The one-dimensional soft-Coulomb model of [H–He–He–H]³⁺

Three electrons on a continuous line repel by w(r) = 1/√(r² + 2.25), in atomic units. Fixed nuclei of charges 1, 2, 2 and 1 at x = −2.25, −0.75, 0.75 and 2.25 attract each with v(x) = −1/√((x + 2.25)² + 2.25) − 2/√((x + 0.75)² + 2.25) − 2/√((x − 0.75)² + 2.25) − 1/√((x − 2.25)² + 2.25). E is the lowest doublet, and E′ the lowest quartet. Nuclear repulsion is not included.

Bounds, including those on v and orbital energies, are rounded outwards (lower ones down, upper ones up). Gaps come from the printed numbers.

Cutting the line at ±10 with Neumann conditions can only lower E, and v ≥ −0.606 outside. With one, two or three electrons out there, their repulsion dropped and the rest bounded as below, the energy is at least −5.184 − 0.606 = −5.790, −2.855 − 2 × 0.606 = −4.067 or −3 × 0.606 = −1.818. So a lower bound for |x| < 10 holds on the whole line, up to −5.790.

At the nuclei, v(0.75) = −1/√11.25 − 2/√4.5 − 4/3 − 1/√4.5 = −3.046 and v(2.25) = −1/√22.5 − 2/√11.25 − 2/√4.5 − 2/3 = −2.417. Inside the cuts, orbitals 1 to 6 have energies of at least −2.855, −2.330, −1.866, −1.475, −1.162, −0.933. Dropping w gives E ≥ −2 × 2.855 − 2.330 = −8.040.

A preliminary trial state gives E ≤ −6.69. Bazley's inequality w ≥ P[P(w + c)⁻¹P]⁻¹P − c holds for any projection P and shift c > 0. If P keeps the orbital products with energy under the cutoff −6.69 + 3c, all others stay at or above −6.69, and a finite matrix gives the bound. Projected singly, the pairs in the orbitals (1,1,2), even or odd under exchange, would trade means for harmonic means:
pair | number | ⟨w⟩ | 1/⟨1/(w + 0.2)⟩ − 0.2
(1,1) even | 1 | 0.539 | 0.519
(1,2) odd | 1.5 | 0.461 − 0.069 ≈ 0.392 | 0.374
(1,2) even | 0.5 | 0.461 + 0.069 ≈ 0.530 | 0.509
First order is about −8.040 + 0.539 + 1.5 × 0.392 + 0.5 × 0.530 ≈ −6.648. The cutoff −6.09 keeps 23 doublets and gives −6.700. The best trial state's main configurations in the first eight orbitals have these uncertified weights.
orbitals | energy | in that matrix's lowest state | in the best trial state
(1,1,2) | −2 × 2.855 − 2.330 = −8.040 | 0.9450 | 0.9432
(1,2,3) | −2.855 − 2.330 − 1.866 = −7.051 | 0.0308 | 0.0315
(1,1,4) | −2 × 2.855 − 1.475 = −7.185 | 0.0235 | 0.0244
(1,1,6) | −2 × 2.855 − 0.933 = −6.643 | 0.0002 | 0.0003
all others | – | 0.0005 | 0.0006

Rayleigh–Ritz with walls at ±10 gives upper bounds, and gaps are relative to w's effect, 1.34.
c | cutoff | Neumann states | lower | upper | gap | time
0.2 | −6.09 | 23 | −6.6993 | −6.6953 | 0.30% | 0.11 s
0.5 | −5.19 | 63 | −6.69679 | −6.69586 | 0.069% | 0.13 s
1 | −3.69 | 243 | −6.69619 | −6.69602 | 0.013% | 0.24 s
2 | −0.69 | 1157 | −6.696076 | −6.696064 | 0.00090% | 1.8 s
So −6.696076 ≤ E ≤ −6.696064. Removing electrons in turn (the least spin is lowest, by Lieb–Mattis) leaves [H–He–He–H]⁴⁺ in [−5.18322, −5.18320], costing 1.512844 to 1.512876, then [H–He–He–H]⁵⁺ in [−2.85493, −2.85492], costing 2.32827 to 2.32830.

The same method encloses the other state.
state | bound without w (inside the cuts) | main orbitals and weight | lower | upper | minus E
lowest quartet | −7.051 | (1,2,3), 95% | −6.0003291 | −6.0003255 | [0.6957349, 0.6957505]

Moving the four nuclei gives:
spacings | nuclear repulsion | that plus E | E′ − E
0.5, 0.5, 0.5 | 8w(0.5) + 4w(1) + w(1.5) = 7.7498 | [0.07893, 0.07902] | [1.14558, 1.14571]
1, 1, 1 | 8w(1) + 4w(2) + w(3) = 6.3357 | [−0.88607, −0.88600] | [0.92397, 0.92406]
1.5, 1.5, 1.5 | 8w(1.5) + 4w(3) + w(4.5) = 5.1746243 | [−1.521452, −1.521439] | [0.6957349, 0.6957505]
2, 2, 2 | 8w(2) + 4w(4) + w(6) = 4.2980 | [−1.89425, −1.89413] | [0.51568, 0.51584]
3, 3, 3 | 8w(3) + 4w(6) + w(9) = 3.1415 | [−2.21582, −2.21563] | [0.30459, 0.30487]
The total falls at each step outwards.